Bosons with frustrated hopping on the ruby lattice at fixed chemical potential: moment bootstrap

Each site of the infinite ruby lattice (the 3.4.6.4 tiling) holds any number of bosons, n = b†b. A site has 2 hexagon bonds and 2 triangle bonds.
H = Σ_hexagon (b_i†b_j + h.c.) + Σ_triangle (b_i†b_j + h.c.) + 10 Σ n_i(n_i − 1) − 10 Σ n_i.
Bound e, the lowest energy per site over all particle numbers.

Bounds and proved ranges are rounded outwards (lower ends down, upper ends up). Gaps come from the rounded bounds.

For a first lower bound, dropping (b_i + b_j)†(b_i + b_j) ≥ 0 from every bond leaves 10n(n − 1) − 14n on each site. For n = 0, 1, 2, … this convex function starts 0, −14, −8, 18, so e ≥ −14.

Trial states give the upper bounds −10 from mean-field theory, which has n = 1; −10.170 from a product of clusters of 3 sites.

The bootstrap works with the moments of a large periodic lattice's ground state, which stays a ground state when averaged over the space group, complex conjugation and the global phase. Let 1 be a neighbour of site 0 across a hexagon bond and 2 be a neighbour across a triangle bond, and average over the choices. Then
e = −10⟨n⟩ + 10⟨b†²b²⟩ + 2⟨b₀†b₁⟩ + 2⟨b₀†b₂⟩.
Minimizing this under constraints that the ground state obeys gives a lower bound. For any operators O, the matrix ⟨O†O′⟩ is positive (positivity), and ⟨[H, O]⟩ = 0 (stationarity). As no O can lower the energy, the matrix G(O, O′) = ½⟨O†[H, O′] + O′†[H, O]⟩ is positive too (stability). For example,
G(b, b) = 10⟨n⟩ − 20⟨b†²b²⟩ − 2⟨b₀†b₁⟩ − 2⟨b₀†b₂⟩
G(b†, b†) = −10 + 30⟨n⟩ + 20⟨b†²b²⟩ + 2⟨b₀†b₁⟩ + 2⟨b₀†b₂⟩
G(n, n) = −2⟨b₀†b₁⟩ − 2⟨b₀†b₂⟩
G(b², b²) = −40⟨b†³b³⟩ − 4⟨b₀†²b₀b₁⟩ − 4⟨b₀†²b₀b₂⟩
G(b†b², b†b²) = −10⟨b†²b²⟩ − 50⟨b†³b³⟩ − 20⟨b†⁴b⁴⟩ − 4⟨b₀†²b₀b₁⟩ − 4⟨b₀†²b₀b₂⟩ − 2⟨b₀†³b₀²b₁⟩ − 2⟨b₀†³b₀²b₂⟩
G(b†², b†²) = 240⟨n⟩ + 240⟨b†²b²⟩ + 40⟨b†³b³⟩ + 8⟨b₀†b₁⟩ + 8⟨b₀†b₂⟩ + 4⟨b₀†²b₀b₁⟩ + 4⟨b₀†²b₀b₂⟩
G(b, b†b²) = −10⟨b†²b²⟩ − 20⟨b†³b³⟩ − 2⟨b₀†²b₀b₁⟩ − 2⟨b₀†²b₀b₂⟩

The first rung is positivity for the operators 1, b₀², b₀³, and b, b† and n on site 0 and its 4 neighbours. Later rungs add stationarity and stability, which grow with the moments in use, and these groups of operators with their adjoints (not counting any that the first rung has):
hops (8 operators): b_i†b_j, n_j on bonds at site 0
far (40 operators): b within three steps
two-step (28 operators): b_i†b_k for two-step paths that contain site 0, other than the hops
cubics (42 operators): b_i, n_i b_i, n_i b_j, b_i†b_j² on the hops' bonds
pairs (17 operators): b_i², b_i b_j there
quartics (25 operators): b_i†²b_i², b_i†²b_i b_j, n_i n_j there
integers: ⟨O†(n₀ − m)(n₀ − m − 1)O′⟩ is positive, for m = 0…3 and O of degree 2 or less
Each dual certificate is checked in interval arithmetic. Its residual is controlled by a priori bounds ⟨b†ᵏbᵏ⟩ ≤ 1.7, 1.2, 0.38, 0.21, … for k = 1, 2, …, which follow from G(bᵏ, bᵏ) ≥ 0.

Each row keeps the earlier constraints. Where there was a choice, the first column shows the gap that each candidate would leave, and the best was taken. Gaps to −10.170 are relative to the size of the best trial state's hopping energy, which is 0.314.
gap if added | added | moments | largest matrix | e ≥ | gap | seconds (other candidates excluded)
– | first rung | 13 | 6 | −13.226 | 973% | 0.03
– | stationarity and stability | 24 | 6 | −13.226 | 973% | 0.03
hops 217%, far 973%, two-step 607%, cubics 263%, pairs 973%, quartics 772%, integers 901% | hops | 126 | 14 | −10.851 | 217% | 0.08
far 216%, two-step 138%, cubics 160%, pairs 196%, quartics 114%, integers 217% | quartics | 304 | 39 | −10.529 | 114% | 0.2
far 114%, two-step 96%, cubics 107%, pairs 114%, integers 112% | two-step | 655 | 67 | −10.471 | 96% | 0.7
far 92%, cubics 88%, pairs 95%, integers 94% | cubics | 1013 | 67 | −10.445 | 88% | 2
far 76%, pairs 88%, integers 86% | far | 1684 | 67 | −10.410 | 76% | 8
pairs 76%, integers 76% | integers | 1709 | 67 | −10.408 | 76% | 9
– | pairs | 1709 | 67 | −10.408 | 76% | 10
The last rung has 212 stationarity equations. Its gap is 190% without stability, 138%* without quartics, 89% without cubics, 86% without far, 84% without hops, 80% without two-step and still 76% without any one of stationarity, integers or pairs. An asterisk means that the solver stalled short of the optimum, and the entry is the best that was certified with those constraints or some of them.

Some optimal moments of the first and last rungs follow. They are uncertified, and quantities at an optimum use their unrounded values. Extremizing a moment on the last rung, with the energy held below the best trial state's, proves a range for it. A dash marks a first-rung moment that isn't in e, or a range that wasn't calculated.
moment | first rung | last rung | proved range
⟨n⟩ | 1.150 | 1.004 | 0.967 to 1.013
⟨b†²b²⟩ | 0.173 | 0.048 | 0.026 to 0.073
⟨b₀†b₁⟩ | −1.15 | −0.24 | −0.33 to −0.14
⟨b₀†b₂⟩ | −0.575 | −0.179 | –
⟨n₀n₁⟩ | – | 0.996 | –
⟨b†³b³⟩ | – | 0.0002 | –
At the last optimum, G(b, b†b²)² ≤ G(b, b) G(b†b², b†b²) reads 0.0313² ≤ 9.93 × 0.418. The bounds leave open whether the density is exactly 1. In all, −10.408 ≤ e ≤ −10.170. Fitted to the last rung's moments, the operator A ≈ b₀ + 12.9n₀b₀ + 1.16 Σ_hexagon b_j + 1.07 Σ_triangle b_j + 0.13n₀ Σ_hexagon b_j + 0.27n₀ Σ_triangle b_j + 1.29 Σ_hexagon n_j b_j + 1.23 Σ_triangle n_j b_j has ⟨A†A⟩ = 0.017 before rounding, against 1.0 for its first term alone, so its square is a nearly tight constraint.

With stationarity, stability, hops, quartics and two-step added, at other chemical potentials:
coefficient of Σ n | e ≥ | trial state's e | ⟨n⟩
0 | −1.21 | −0.84 | 0.30 to 0.88
−5 | −5.57 | −5.17 | 0.81 to 1.05
−15 | −15.75 | −15.25 | 0.96 to 1.50
−20 | −22.88 | −21.92 | 1.23 to 1.92